Lower bounds from spin-reflection positivity for a C₁₁H₁₁ radical with one hexagon in the Pariser–Parr–Pople model

The molecule is C₁₁H₁₁, with the SMILES [CH2]C1=CC=C(C=C)C(=C)C1=C. Its 11 carbons, numbered in that order, have one π orbital each, and the 11 bonds are 1–2–…–7, 8–9, 10–11, 2–10, 5–8 and 8–10. The Hamiltonian is H = −t Σ hᵢⱼ + U Σ nᵢ↑nᵢ↓ + Σ Vᵢⱼ(nᵢ − 1)(nⱼ − 1), where hᵢⱼ = Σσ (c†ᵢσ cⱼσ + h.c.) hops along a bond. Here t = 2.4 eV and U = 11.26 eV. The geometry is idealized as flat, with bonds of 1.4 Å, regular rings, radial bonds from the rings and 120° angles in the chains; 8–5–6–7 is trans. The last sum has each pair of atoms once. At r Å apart, Vᵢⱼ is Ohno's form U/√(1 + (Ur/14.4)²) rounded to 0.01 eV, which at the shortest distances gives 7.59 eV at 1.40 Å, 5.25 eV at 2.425 Å and 4.68 eV at 2.80 Å.

E(M) is the lowest energy of this finite lattice model with 11 π electrons and Sᶻ = M, that is, with total spin at least M. We certify these energies and the spin gap.

Bounds are rounded outwards (lower ones down, upper ones up), unless marked ≈. Differences and percentages come from the printed numbers, and errors marked < are rounded up.

Atoms 1, 3, 5, 7, 9 and 10 form one sublattice, against five in the other, and we start from half the difference, M = 1/2. Exchange particles and holes for the down spins, with a sign on one sublattice. A state becomes a 462×462 matrix W, indexed by the occupations a of six up electrons and b of six down holes. H acts as L(W) = TW + WT + D∘W, where T is the spinless hopping, ∘ multiplies entries, and D(a, b) = ½Σᵢⱼ Vᵢⱼ(aᵢ − bᵢ)(aⱼ − bⱼ) with Vᵢᵢ = 11.26 eV. Moving one electron from atom 1 to 2 costs D = 11.26 − 7.59 = 3.67 eV. The matrix V has no eigenvalue below 1.59 eV, so the cross term −a·Vb is minus a Gram matrix.

Replacing a Hermitian W by |W| can't raise that term and changes no other, so some lowest state has W₀ ⪰ 0 (Lieb). If W ≻ 0 and L(W) ⪰ eW, then E(1/2) tr(W₀W) = tr(W₀L(W)) ≥ e tr(W₀W). This matrix form of Barta's bound needs only 462×462 factorizations for 213,444 amplitudes. The Hückel levels are ±5.600, ±3.957, ±3.230, ±2.131, ±1.167 and 0 eV. W = 1 has L(W) = 2T, so the lowest six give e ≈ 2×(−16.085) = −32.170 eV. The best determinant found gives −21.41267 eV and a converged Lanczos vector −22.84219 eV. Errors below are measured from the latter, as shares of the correlation energy between the two, 1.42952 eV.

The matrix exp(−βT) is a projected spin-density-wave state, and multiplying its entries by exp(−gD), a Jastrow factor, keeps it positive (β and g are in 1/eV). With tr W² = 1 and δ = 10⁻⁷ added to the diagonal, the largest e and the Rayleigh quotient bracket E(1/2) (a dash is below −100):

β | g = 0 | g = 0.02 | g = 0.05 | g = 0.07 | g = 0.1
0.3 | [−34, −20.5] | [−25.5, −20.3] | [−24.8, −19.7] | [−25.1, −19.2] | [−25.6, −18.3]
0.5 | [–, −21.7] | [−70, −21.94] | [−26.0, −22.01] | [−23.9, −21.88] | [−24.6, −21.4]
0.7 | [–, −21.5] | [–, −22.04] | [−40, −22.43] | [−26.0, −22.50] | [−24.8, −22.34]
1.5 | [–, −20.8] | [–, −21.5] | [−68, −22.26] | [−49, −22.52] | [−39, −22.64]
3 | [–, −20.6] | [–, −21.3] | [–, −22.08] | [−98, −22.37] | [−84, −22.54]
10 | [–, −20.5] | [–, −21.3] | [–, −22.05] | [–, −22.34] | [–, −22.52]

The best lower bound here, at β = 0.5 and g = 0.07, errs by 74%, and the best upper bound, at β = 1.5 and g = 0.1, by 14%. The latter state's own lower bound is worse than that of W = 1. Lanczos vectors grown from W = 1 needn't be positive, so δ is tuned for their lower bounds.

steps | least eigenvalue of W | δ | E(1/2) ≥ | error | E(1/2) ≤ | error
4 | −0.04 | 0.1 | −27.04 | 294% | −18.550 | 300%
8 | −0.01 | 0.1 | −24.31 | 103% | −22.370 | 33%
12 | −0.007 | 0.1 | −26.28 | 240% | −22.775 | 4.7%
16 | −0.001 | 0.03 | −25.13 | 160% | −22.8326 | 0.67%
24 | −2×10⁻⁴ | 0.001 | −23.05 | 15% | −22.84204 | 0.010%
32 | −10⁻⁵ | 10⁻⁴ | −22.910 | 4.7% | −22.84219 | <0.0007%

After 104 Lanczos steps, W's eigenvalues begin 0.896, 0.226, 0.207, 0.166 and 0.138. With δ = 10⁻⁹ it proves −22.84220 ≤ E(1/2) ≤ −22.84219 eV, in 2.9 s. Other sectors go the same way.

M | size of W | free electrons | E(M) ≥ | E(M) ≤ | E(M) − E(M − 1)
1/2 | 462 | −32.170 | −22.8422 | −22.8421 | –
3/2 | 330 | −29.836 | −21.2578 | −21.2577 | [1.5843, 1.5845]
5/2 | 165 | −25.574 | −18.1191 | −18.1190 | [3.1386, 3.1388]
7/2 | 55 | −19.114 | −13.4801 | −13.4800 | [4.6389, 4.6391]
9/2 | 11 | −11.200 | −7.5711 | −7.5710 | [5.9089, 5.9091]
11/2 | 1 | 0.000 | 0.0000 | 0.0000 | [7.5710, 7.5711]

So the ground state is a doublet, and the lowest state of higher spin is 1.5843 to 1.5845 eV above it, against 2.334 eV for free electrons.